BC¹⁰⁺ at a bond length of 8, lowest δ state: a lower bound from the local energy, built term by term

An electron moves around two fixed nuclei on the z axis: A, of charge 6, at z = −4, and B, of charge 5, at z = 4. Its distances are a from A and b from B. E is the lowest level with angular momentum 2 about the z axis. In atomic units, without the constant Coulomb energy between A and B,
  H = −∇²/2 + V, with V = −6/a − 5/b.
A large variational calculation gives E ≈ −2.61841 (computed), and the continuum for this symmetry starts at 0. The task is to prove a lower bound without a basis set.

The configurations are |a − b| ≤ 8 ≤ a + b. Let c = (a² + b² − 64)/(2ab), the cosine of the angle between the directions to A and B. The lowest state is unique and has no nodes beyond those that its symmetry forces, so it is χ times a function of a and b, where χ = (x + iy)². As ∇²χ = 0, ∇²(χf) = χΔf, where Δf = ∇²f + 2∇χ·∇f/χ. Then
  |∇a|² = 1, |∇b|² = 1, ∇a·∇b = c, Δa = 6/a, Δb = 6/b.

The local energy of φ = χ exp(−S) is
  W = Hφ/φ = V + ΔS/2 − |∇S|²/2.
For any state ψ of this form, integration by parts gives ⟨ψ|H − W|ψ⟩ = ∫|∇ψ − ψ∇φ/φ|²/2 ≥ 0, so E ≥ inf W (Barta's inequality). Here S must be finite inside the region. It may have cusps, but no kink across a surface, which would add a delta function to W. W is concave in the coefficients of S, so optimizing them is a convex problem with one constraint for each configuration, and only a few constraints are active. Adding a multiple of f to S changes W at the rate Δf/2 − ∇S·∇f. It can raise the best bound by at most its coefficient times the sum of these rates, weighted by the active constraints' Lagrange multipliers. Limits are for ε → 0⁺. Where W diverges, the constraint is that its leading coefficient is not negative, and the rates are those of that coefficient. The rates use the printed coefficients. Multipliers and optimized values are only computed. The multipliers add up to 1, apart from those where W diverges, and negligible ones are left out. “Proved” means that W ≥ the bound, with its denominators cleared, was verified rigorously for all configurations by Bernstein subdivision. Proved bounds are rounded down, and the gaps and their percentages come from the bounds and E as printed.

Start with S = αa + βb, for which
  W = 3(α − 2)/a + (3β − 5)/b − α²/2 − β²/2 − αβc.
With β = 1.67 and α = 2, E ≥ −6.8 is proved, which leaves a gap of 4.2 to the computed E.
At the optimum, the active constraints are:
  (1) a = 10, b = 2 (on the axis, on the side of B): W = −0.5α² − αβ − 0.5β² + 0.3α + 1.5β − 3.1, multiplier 1
  (2) a = ε, b = 8 + ε (at A): εW → 3α − 6, multiplier 1.1
  (3) a = 8 + ε, b = ε (at B): εW → 3β − 5, multiplier 0.72
Constraint (1) lies on a = 8 + b, where
  W = (3β − 5)/b − (α + β)²/2 + 3(α − 2)/(8 + b).

Each new term comes from a scan of simple ones, with constants sized from the variational wave function. Every candidate in turn is added, with all the coefficients roughly optimized, and one is picked by how much of the gap it closes, with a penalty for a long Δf. The other candidates shown are sampled afterwards, favouring those that gain, but leaving out any that beat it or nearly tie. Pairs of the candidates shown are tried too, though some may be skipped. A pair is kept only if it looks clearly better than those tried that include the term picked and have no tiny coefficient. The search also tries dropping a term that it added earlier, or changing any constant in it. These tries are reported only when they are adopted.

Round 1. About 35 candidates are tried for a term γf, including these:
  f = (a − b)⁴, Δf = 24(a − b)³/a − 24(a − b)³/b + 24(1 − c)(a − b)².
  f = (a − b)², Δf = 28 − 12a/b − 12b/a − 4c.
  f = ln(a + b), Δf = 6/(a(a + b)) + 6/(b(a + b)) − 2(1 + c)/(a + b)².
  f = ln(13 − a + b), Δf = −6/(a(13 − a + b)) + 6/(b(13 − a + b)) + 2(c − 1)/(13 − a + b)².
One more from the sample is left out, because its weighted sum of rates is unreliable.
With all the coefficients optimized again:
  f | rates at (1), (2), (3) | weighted sum | best γ | bound
  (a − b)⁴ | −2500, −6100, −6100 | −14000 | −0.00049 | −2.84
  (a − b)² | −19, −48, −48 | −110 | −0.054 | −2.71
  ln(a + b) | −0.48, 0.38, 0.38 | 0.21 | no gain (meaning under about 1% of what is left to gain)
  ln(13 − a + b) | 0.24, −0.14, 0.6 | 0.52 | 13 | −2.64
Keep ln(13 − a + b), so that S = αa + βb + γ ln(13 − a + b).
With γ = 12.7, β = −0.57 and α = 2.64, E ≥ −2.645 is proved, which leaves a gap of 0.027.
At the optimum, the active constraints are:
  (1) a = 1.48, b = 8.09 (on the side of A): multiplier 0.98
  (2) a = 8.2, b = 1.3 (on the side of B): multiplier 0.02

Round 2. About 30 candidates are tried for a term δf, including these:
  f = (a − b)²/(10 + (a − b)²), Δf = 20(640 − 262a² + 524ab − 262b² − 3a⁴ + 12a³b − 18a²b² + 12ab³ − 3b⁴)/(ab(10 + a² − 2ab + b²)³).
  f = 1/(a + b), Δf = −6/(a(a + b)²) − 6/(b(a + b)²) + 4(1 + c)/(a + b)³.
  f = ab, Δf = 6a/b + 6b/a + 2c. It makes ε²W → −2δ² at a = 1/ε + 8, b = 1/ε, so δ = 0.
  f = a/(a + b), Δf = 6/(a(a + b)) − 2(4 + c)/(a + b)² − 6a/(b(a + b)²) + 4a(1 + c)/(a + b)³.
  f = b²/(20 + b), Δf = 14/(20 + b) − 10b/(20 + b)² + 2b²/(20 + b)³.
  f = (a − b)³, Δf = −18a²/b + 66a + 18b²/a − 66b − 12ac + 12bc.
One more from the sample is left out, because its weighted sum of rates is unreliable.
With all the coefficients optimized again:
  f | rates at (1), (2) | weighted sum | best δ | bound
  (a − b)²/(10 + (a − b)²) | −0.015, −0.061 | −0.016 | −0.61 | −2.6348
  1/(a + b) | 0.0025, 0.0015 | 0.0025 | 2.6 | −2.6373
  a/(a + b) | −0.0065, −0.058 | −0.0075 | −0.55 | −2.6414
  b²/(20 + b) | 0.013, 0.12 | 0.015 | 0.27 | −2.6427
  (a − b)³ | −29, −140 | −31 | −0.00045 | −2.6300
Keep (a − b)³, so that S = αa + βb + γ ln(13 − a + b) + δ(a − b)³.
With δ = −0.00045, γ = 13, β = −0.656 and α = 2.718, E ≥ −2.6303 is proved, which leaves a gap of 0.012.
At the optimum, the active constraints are:
  (1) a = 1.7, b = 7.89 (on the side of A): multiplier 0.875
  (2) a = 0.8, b = 8.8 (on the axis, on the side of A): multiplier 0.12
  (3) a = 8.2, b = 1.4 (on the side of B): multiplier 0.005
Constraint (2) lies on a = b − 8, where
  W = (21β + γ − 4032δ − 35)/(7b) − (α + β)²/2 + (21α − γ + 4032δ − 42)/(7(b − 8)).

Round 3. About 25 candidates are tried for a term ηf, including these:
  f = b²/(20 + b²), Δf = 14/(20 + b²) − 22b²/(20 + b²)² + 8b⁴/(20 + b²)³.
  f = ab/(20 + ab), Δf = −20(1280 − 140a² − 64ab − 140b² − 3a³b − 3ab³)/(ab(20 + ab)³).
  f = 1/(a² + b²), Δf = −4(128 + 3a² + 3b²)/(a² + b²)³.
  f = 1/(a + b).
  f = ln(a + b).
  f = ln(50 + ab), Δf = −5(640 − 70a² − 70b² − a³b − ab³)/(ab(50 + ab)²).
With all the coefficients optimized again:
  f | rates at (1), (2), (3) | weighted sum | best η | bound
  b²/(20 + b²) | 0.0044, −0.068, 0.086 | −0.0039 | −1.2 | −2.6275
  ab/(20 + ab) | −0.060, 0.30, 0.027 | −0.016 | −0.045 | −2.6296
  1/(a² + b²) | −0.00016, 0.0050, 0.0020 | 0.00047 | 7.0 | −2.6278
  1/(a + b) | 0.0024, 0.0049, 0.0030 | 0.0027 | 2.6 | −2.6234
  ln(a + b) | −0.012, −0.025, −0.015 | −0.014 | −0.60 | −2.6226
  ln(50 + ab) | −0.030, 0.24, 0.050 | 0.0028 | 0.40 | −2.6294
Keep ln(a + b), so that S = αa + βb + γ ln(13 − a + b) + δ(a − b)³ + η ln(a + b).
With η = −0.6, δ = −0.00045, γ = 13, β = −0.5905 and α = 2.7805, E ≥ −2.6227 is proved, which leaves a gap of 0.0043.
At the optimum, the active constraints are:
  (1) a = 1.9, b = 8.1 (on the side of A): multiplier 0.724
  (2) a = 1, b = 9 (on the axis, on the side of A): multiplier 0.15
  (3) a = 0.9, b = 7.1 (between A and B, on the side of A): multiplier 0.12
  (4) a = 8.39, b = 1.63 (on the side of B): multiplier 0.006
Constraint (3) lies on a = 4 + 0.5ℓ, b = 4 − 0.5ℓ for some ℓ, where
  W = 12δℓ − 6γ/((13 − ℓ)(8 + ℓ)) + 6γ/((13 − ℓ)(8 − ℓ)) − 2γ/(13 − ℓ)² + 3(8α + η − 16)/(4(8 + ℓ)) + 18δℓ²/(8 + ℓ) + (24β + 3η − 40)/(4(8 − ℓ)) − 18δℓ²/(8 − ℓ) − (α − β + 6δℓ² − 2γ/(13 − ℓ))²/2.

Round 4. About 20 candidates are tried for a term ζf, including these:
  f = ln(1 + a²), Δf = 14/(1 + a²) − 4a²/(1 + a²)².
  f = ln(5 + a), Δf = 6/(a(5 + a)) − 1/(5 + a)².
  f = ln(8.5 + a − b), Δf = 6/(a(8.5 + a − b)) − 6/(b(8.5 + a − b)) + 2(c − 1)/(8.5 + a − b)².
With all the coefficients optimized again:
  f | rates at (1), (2), (3), (4) | weighted sum | best ζ | bound
  ln(1 + a²) | −0.474, 0.93, 1.47, −0.181 | −0.028 | no gain
  ln(5 + a) | −0.0722, 0.141, 0.226, −0.0560 | −0.0043 | no gain
  ln(8.5 + a − b) | −0.32, 5.3, −0.78, −0.060 | 0.47 | 0.015 | −2.6207
Keep ln(8.5 + a − b), so that S = αa + βb + γ ln(13 − a + b) + δ(a − b)³ + η ln(a + b) + ζ ln(8.5 + a − b).
With ζ = 0.015, η = −0.6, δ = −0.00062, γ = 13, β = −0.6062 and α = 2.7951, E ≥ −2.6207 is proved, which leaves a gap of 0.0023.
The search went further, but those steps are left out, as each gained little or was not proved.

In all, S = 2.7951a − 0.6062b + 13 ln(13 − a + b) − 0.00062(a − b)³ − 0.6 ln(a + b) + 0.015 ln(8.5 + a − b)
gives E ≥ −2.6207. The gap is 0.055% of the first one, and 0.087% of the binding energy. Optimized, all the terms give −2.6207, and leaving out one that was added earlier would give:
  without ln(13 − a + b): −3.04
  without (a − b)³: −2.6328
  without ln(a + b): −2.6281